The transverse-field Ising model on a gyroelongated square bipyramid, at Γ = 1

With Pauli matrices on 10 sites, H = C − Γ Σ Xᵢ and C = Σ J ZᵢZⱼ over 24 bonds:
J = 2 on 1–2, 1–4, 1–9, 2–3, 2–9, 3–4, 3–9, 4–9, 5–6, 5–8, 5–10, 6–7, 6–10, 7–8, 7–10, 8–10
J = 1 on 1–5, 1–6, 2–6, 2–7, 3–7, 3–8, 4–5, 4–8
Bound the lowest energy E₀.

Bounds are rounded outwards (lower ones down, upper ones up), and the values g(b) are rounded down before they are summed. Errors come from the printed bounds.

C is least, −16, in 16 configurations, such as {1,3,5,7} down, which frustrates 1–5, 2–6, 2–9, 3–7, 4–8, 4–9, 6–10, 8–10. So −16 − 10×1 = −26 ≤ E₀ ≤ −16. Give each site half of its bonds' energy, of size at most ½Σ|J|. Xᵢ anticommutes with that, so E₀ ≥ −10×√(1² + 4²) ≥ −41.232. That ignores frustration. Sharing out only 0.1C, and bounding the rest by C's minimum, E₀ ≥ −0.9×16 − 10×√(1² + 0.4²) ≥ −25.171.

No off-diagonal element is positive, so E₀ ≥ min Hψ/ψ over configurations, for any ψ > 0 (Barta). Take ψ = r^(C/2) with r = 0.797. If flipping site i raises C by 2bᵢ, then Hψ/ψ = Σ g(bᵢ) with g(b) = −b/2 − 0.797ᵇ, which is at least −4.163 at b = 8, −3.257 at 6, −2.404 at 4, −1.636 at 2, −1 at 0, −0.575 at −2, −0.479 at −4, −0.902 at −6, −2.143 at −8. The worst configuration at each value of C:
C | configurations | down spins of the worst | Hψ/ψ
−16 | 16 | {1,3,5,7} | 4g(6) + 4g(2) + 2g(0) ≥ −21.572
−12 | 80 | {1,5,7,9} | g(8) + g(6) + g(4) + 4g(2) + 2g(0) + g(−2) ≥ −18.943
−8 | 162 | {5,7,9} | 3g(8) + 3g(0) + 4g(−2) ≥ −17.789
−4 | 208 | {1,3,5} | g(8) + 2g(6) + g(2) + 2g(0) + 2g(−2) + g(−4) + g(−6) ≥ −16.844
0 | 192 | {2,5,9} | g(8) + 2g(4) + g(2) + g(0) + 2g(−2) + 2g(−4) + g(−6) ≥ −14.617
4 | 144 | {1,5,9} | g(6) + g(4) + 2g(2) + g(0) + g(−2) + 3g(−4) + g(−8) ≥ −14.088
8 | 118 | {1,3} | 2g(8) + 3g(0) + 4g(−6) + g(−8) ≥ −17.077
12 | 16 | {1,5} | 2g(6) + 2g(−2) + 4g(−4) + 2g(−8) ≥ −13.866
16 | 64 | {1,9} | 2g(4) + 2g(0) + g(−4) + 2g(−6) + 3g(−8) ≥ −15.52
24 | 22 | {9} | g(8) + 4g(−4) + 5g(−8) ≥ −16.794
40 | 2 | {} | 10g(−8) ≥ −21.43
So Barta's bound is E₀ ≥ −21.572.

The eigenvector certifies −19.39202 ≤ E₀ ≤ −19.39201. It has mean X ≈ 0.49, and weight ≈ 0.74 on the 16 minima of C. Optimized Barta and Rayleigh bounds, with sizes counted after symmetry, and errors from that upper end relative to the 3.39201 that it gains below −16:
  log ψ ∝ C (1 parameter): −21.563 (64%) and −18.893 (15%)
  a weight per bond (3 parameters): −20.649 (37%) and −19.224 (5.0%)
  + ZᵢZⱼ at distance 2 (6 parameters): −19.762 (11%) and −19.366 (0.77%)
  + all ZᵢZⱼ (7 parameters): −19.713 (9.5%) and −19.366 (0.77%)
  + any function of each bᵢ (14 parameters): −19.432 (1.2%) and −19.3916 (0.012%)
Minimizing ⟨H⟩ subject only to ⟨O†O⟩ ≥ 0 needs no enumeration. It gives −20.847 (43%; 23 moments) with O spanned by 1 and single Paulis, −20.269 (26%; 54 moments) with bond ZZ too and −19.409 (0.50%; 349 moments, 0.6 s) with all bond strings.

The two simple lower bounds at other fields, each retuned, with wC shared out among the sites and the rest bounded by C's minimum:
Γ | w | anticommutation ≥ | r | Barta ≥ | E₀ ≤
0.25 | 0.05 | −18.41 | 0.68 | −17.07 | −16.58
3 | 0.35 | −43.51 | 0.8884 | −37.38 | −34.29
10 | 1 | −107.71 | 0.9562 | −103.15 | −101.56